The one-dimensional soft-Coulomb model of [He–Li–H–H]³⁺

Four electrons on a continuous line repel by w(r) = 1/√(r² + 1), in atomic units. Fixed nuclei of charges 2, 3, 1 and 1 at x = −2.5, −0.5, 1 and 2.5 attract each with v(x) = −2/√((x + 2.5)² + 1) − 3/√((x + 0.5)² + 1) − 1/√((x − 1)² + 1) − 1/√((x − 2.5)² + 1). E is the lowest singlet. Nuclear repulsion is not included.

Bounds, including those on v and orbital energies, are rounded outwards (lower ones down, upper ones up). Gaps come from the printed numbers.

Cutting the line at ±9 with Neumann conditions can only lower E, and v ≥ −0.841 outside. With one, two, three or four electrons out there, their repulsion dropped and the rest bounded as below, the energy is at least −10.111 − 0.841 = −10.952, −7.697 − 2 × 0.841 = −9.379, −4.217 − 3 × 0.841 = −6.740 or −4 × 0.841 = −3.364. So a lower bound for |x| < 9 holds on the whole line, up to −10.952.

At the nuclei, v(−2.5) = −2 − 3/√5 − 1/√13.25 − 1/√26 = −3.812, v(−0.5) = −2/√5 − 3 − 1/√3.25 − 1/√10 = −4.765, v(1) = −2/√13.25 − 3/√3.25 − 1 − 1/√3.25 = −3.768 and v(2.5) = −2/√26 − 3/√10 − 1/√3.25 − 1 = −2.896. Inside the cuts, orbitals 1 to 5 have energies of at least −4.217, −3.454, −2.911, −2.359, −1.878. Dropping w gives E ≥ −2 × 4.217 − 2 × 3.454 = −15.342.

A preliminary trial state gives E ≤ −11.99. Bazley's inequality w ≥ P[P(w + c)⁻¹P]⁻¹P − c holds for any projection P and shift c > 0. If P keeps the orbital products with energy under the cutoff −11.99 + 6c, all others stay at or above −11.99, and a finite matrix gives the bound. Projected singly, the pairs in the orbitals (1,1,2,2), even or odd under exchange, would trade means for harmonic means:
pair | number | ⟨w⟩ | 1/⟨1/(w + 0.1)⟩ − 0.1
(1,1) even | 1 | 0.763 | 0.709
(1,2) odd | 3 | 0.607 − 0.104 ≈ 0.503 | 0.462
(1,2) even | 1 | 0.607 + 0.104 ≈ 0.711 | 0.646
(2,2) even | 1 | 0.588 | 0.482
First order is about −15.342 + 0.763 + 3 × 0.503 + 0.711 + 0.588 ≈ −11.771. The cutoff −11.39 keeps 71 singlets and gives −12.010. The best trial state's main configurations in the first eight orbitals have these uncertified weights.
orbitals | energy | in that matrix's lowest state | in the best trial state
(1,1,2,2) | −2 × 4.217 − 2 × 3.454 = −15.342 | 0.7916 | 0.7865
(1,1,2,4) | −2 × 4.217 − 3.454 − 2.359 = −14.247 | 0.1205 | 0.1226
(1,2,2,3) | −4.217 − 2 × 3.454 − 2.911 = −14.036 | 0.0474 | 0.0490
(1,1,3,3) | −2 × 4.217 − 2 × 2.911 = −14.256 | 0.0258 | 0.0260
(1,1,2,3) | −2 × 4.217 − 3.454 − 2.911 = −14.799 | 0.0097 | 0.0099
(1,1,4,4) | −2 × 4.217 − 2 × 2.359 = −13.152 | 0.0013 | 0.0014
(1,1,3,5) | −2 × 4.217 − 2.911 − 1.878 = −13.223 | 0.0009 | 0.0010
all others | – | 0.0028 | 0.0036

Rayleigh–Ritz with walls at ±9 gives upper bounds, and gaps are relative to w's effect, 3.34.
c | cutoff | Neumann states | lower | upper | gap | time
0.1 | −11.39 | 71 | −12.010 | −11.997 | 0.39% | 90 ms
0.3 | −10.19 | 179 | −12.0028 | −11.9983 | 0.13% | 0.13 s
0.7 | −7.79 | 779 | −11.99974 | −11.99878 | 0.029% | 0.53 s
So −11.99974 ≤ E ≤ −11.99878. Removing electrons in turn (the least spin is lowest, by Lieb–Mattis) leaves [He–Li–H–H]⁴⁺ in [−10.10979, −10.10956], costing 1.88899 to 1.89018, then [He–Li–H–H]⁵⁺ in [−7.69653, −7.69652], costing 2.41303 to 2.41327, then [He–Li–H–H]⁶⁺ in [−4.21681, −4.21679], costing 3.47971 to 3.47974.

Moving the four nuclei gives:
spacings | nuclear repulsion | that plus E
1, 0.5, 0.5 | 4w(0.5) + 9w(1) + 2w(1.5) + 2w(2) = 11.9455 | [−2.7886, −2.7866]
1.5, 1, 1 | 8.7905 | [−4.5241, −4.5227]
2, 1.5, 1.5 | 6.7924402 | [−5.20730, −5.20633]
2.5, 2, 2 | 5.4828 | [−5.4637, −5.4620]
3.5, 3, 3 | 3.9199 | [−5.6261, −5.6223]
The total falls at each step outwards.